Handy–Bessis bounds for a superconducting island with Josephson energy −8 cos φ + 0.2 cos 4φ

A superconducting island has H = 4n² + V in units of its charging energy e²/2C, with V = −8 cos φ + 0.2 cos 4φ. The phase φ has period 2π, and n = −i d/dφ counts Cooper pairs, with no cut-off. V has a local minimum of −7.80 at φ = 0; a local maximum of 8.20 at φ = π. Bound the lowest level, E₀.

Bounds, including derived ones, are rounded outwards (lower ones down, upper ones up). Widths come from the printed numbers.

The lowest state has no node, so cₜ = ∫ψ cos tφ dφ are the moments of a positive measure. For a test function h, (H − E)h = R with
  R = −4h″ + (−8 cos φ + 0.2 cos 4φ − E)h.
At E = E₀, ∫Rψ dφ = 0. Taking h = cos tφ gives
  0.1cₜ₊₄ − 4cₜ₊₁ + [4t² − E]cₜ − 4cₜ₋₁ + 0.1cₜ₋₄ = 0
With c₀ = 1, in terms of E, c₁, c₂ and c₃,
  c₄ = 5E + 40c₁
  c₅ = 40 − 40c₁ + 10Ec₁ + 40c₂ − c₃
  c₆ = 40c₁ − 161c₂ + 10Ec₂ + 40c₃
  c₇ = 200E + 1599c₁ + 40c₂ − 360c₃ + 10Ec₃
  c₈ = 1599 − 3200E + 50E² − 27200c₁ + 800Ec₁ + 1600c₂

Their Toeplitz matrix must be positive. Where that fails, some h has R > 0, which the integral above forbids at E₀. At E = −4.6,
  h = 4.8 + 4 cos φ + cos 2φ
  h″ = −4 cos φ − 4 cos 2φ
  R = 6.08 − 8 cos φ + 4.7 cos 2φ − 3.6 cos 3φ + 0.96 cos 4φ + 0.4 cos 5φ + 0.1 cos 6φ
R is positive, with minimum 0.41 at φ ≈ ±0.370. As h > 0 too, the local energy E + R/h exceeds E, and E₀ > −4.6 (Barta).
At E = −4.37,
  h = 570 + 600 cos φ + 120 cos 2φ + 10 cos 3φ − cos 4φ
  h″ = −600 cos φ − 480 cos 2φ − 90 cos 3φ + 16 cos 4φ
  R = 90.8 − 17 cos φ + 16.4 cos 2φ − 12.3 cos 3φ + 5.63 cos 4φ + 64 cos 5φ + 12 cos 6φ + cos 7φ − 0.1 cos 8φ
R is positive, with minimum 6.7 at φ ≈ ±0.604. Also h > 0, so E₀ > −4.37.
At E = −3.8,
  h = −3.3 − 4.4 cos φ − cos 2φ
  h″ = 4.4 cos φ + 4 cos 2φ
  R = 5.06 − 3.92 cos φ − 2.3 cos 2φ + 3.56 cos 3φ − 0.66 cos 4φ − 0.44 cos 5φ − 0.1 cos 6φ
R is positive, with minimum 0.53 at φ ≈ ±0.937. Here h changes sign at φ ≈ ±2.60. Kept only where h < 0, so that hR < 0, the test function is a trial state of energy below E, so E₀ < −3.8.
At E = −4.2,
  h = −367 − 400 cos φ − 80 cos 2φ − 7 cos 3φ + cos 4φ
  h″ = 400 cos φ + 320 cos 2φ + 63 cos 3φ − 16 cos 4φ
  R = 58.7 − 24.7 cos φ + 4 cos 2φ − 5.4 cos 3φ + 22.8 cos 4φ − 44 cos 5φ − 8 cos 6φ − 0.7 cos 7φ + 0.1 cos 8φ
R is positive, with minimum 2.8 at φ = 0. Here h < 0, so the local energy E + R/h is below E, and E₀ < −4.2.
The table has the best bounds found as more moments are used, each with an exactly checked h. Diagonalization guides the search for E. The interval's width is relative to the first excitation energy, E₁ − E₀ ≈ 7.01.

moments up to | largest parity block | E₀ | width | seconds
harmonic 4 | 3 | [−7.9, 8.3] | 2.3 | 0.03
harmonic 6 | 4 | [−4.50, −3.94] | 0.080 | 0.03
harmonic 8 | 5 | [−4.35, −4.21] | 0.020 | 0.03
harmonic 10 | 6 | [−4.2788, −4.2768] | 2.9×10⁻⁴ | 0.05
harmonic 12 | 7 | [−4.27788, −4.27776] | 1.7×10⁻⁵ | 0.05
harmonic 14 | 8 | [−4.2778198, −4.2778186] | 1.7×10⁻⁷ | 0.07

Perturbation theory about the free island multiplies its lowest state by 1 + h₁ + h₂ + …, with
  h₁ = (640 cos φ − cos 4φ)/320
  h₂ = (18432000 cos 2φ − 217600 cos 3φ − 78336 cos 5φ + 45 cos 8φ)/36864000
Its energy term vanishes at order 3. Its partial sums, of the terms as rounded, compare with the best bounds on E₀ as follows.

order | energy term | sum | (sum − nearer bound)/(E₁ − E₀)
0 and 1 | 0 | 0 | 0.61
2 | −25601/3200 ≈ −8.00 | −8.00 | −0.53
4 | ≈ 14.00 | 6.00 | 1.5
5 | 7/288 ≈ 0.02 | 6.02 | 1.5
6 | ≈ −51.55 | −45.53 | −5.9

Let E* be the lowest level for V = −4 cos φ + 0.2 cos 4φ. With test functions h,
  R = −4h″ + (−4 cos φ + 0.2 cos 4φ − E)h
  0.1cₜ₊₄ − 2cₜ₊₁ + [4t² − E]cₜ − 2cₜ₋₁ + 0.1cₜ₋₄ = 0
  c₄ = 5E + 20c₁
  c₅ = 20 − 40c₁ + 10Ec₁ + 20c₂ − c₃
  c₆ = 20c₁ − 161c₂ + 10Ec₂ + 20c₃
At E = −1.8,
  h = 14 + 10 cos φ + cos 2φ
  h″ = −10 cos φ − 4 cos 2φ
  R = 5.2 − 2.1 cos 2φ − cos 3φ + 2.8 cos 4φ + cos 5φ + 0.1 cos 6φ
R is positive, with minimum 1.5 at φ ≈ ±0.619. Also h > 0, so E* > −1.8.
At E = −1.3,
  h = −10.8 − 8.6 cos φ − cos 2φ
  h″ = 8.6 cos φ + 4 cos 2φ
  R = 3.16 − 0.38 cos φ − 0.2 cos 2φ + 1.14 cos 3φ − 2.16 cos 4φ − 0.86 cos 5φ − 0.1 cos 6φ
R is positive, with minimum 0.43 at φ ≈ ±1.37. Here h < 0, so the local energy E + R/h is below E, and E* < −1.3.
Moments up to harmonic 14 put E* in [−1.51370493, −1.51370469], and E* − E₀ in [2.76411367, 2.76411511].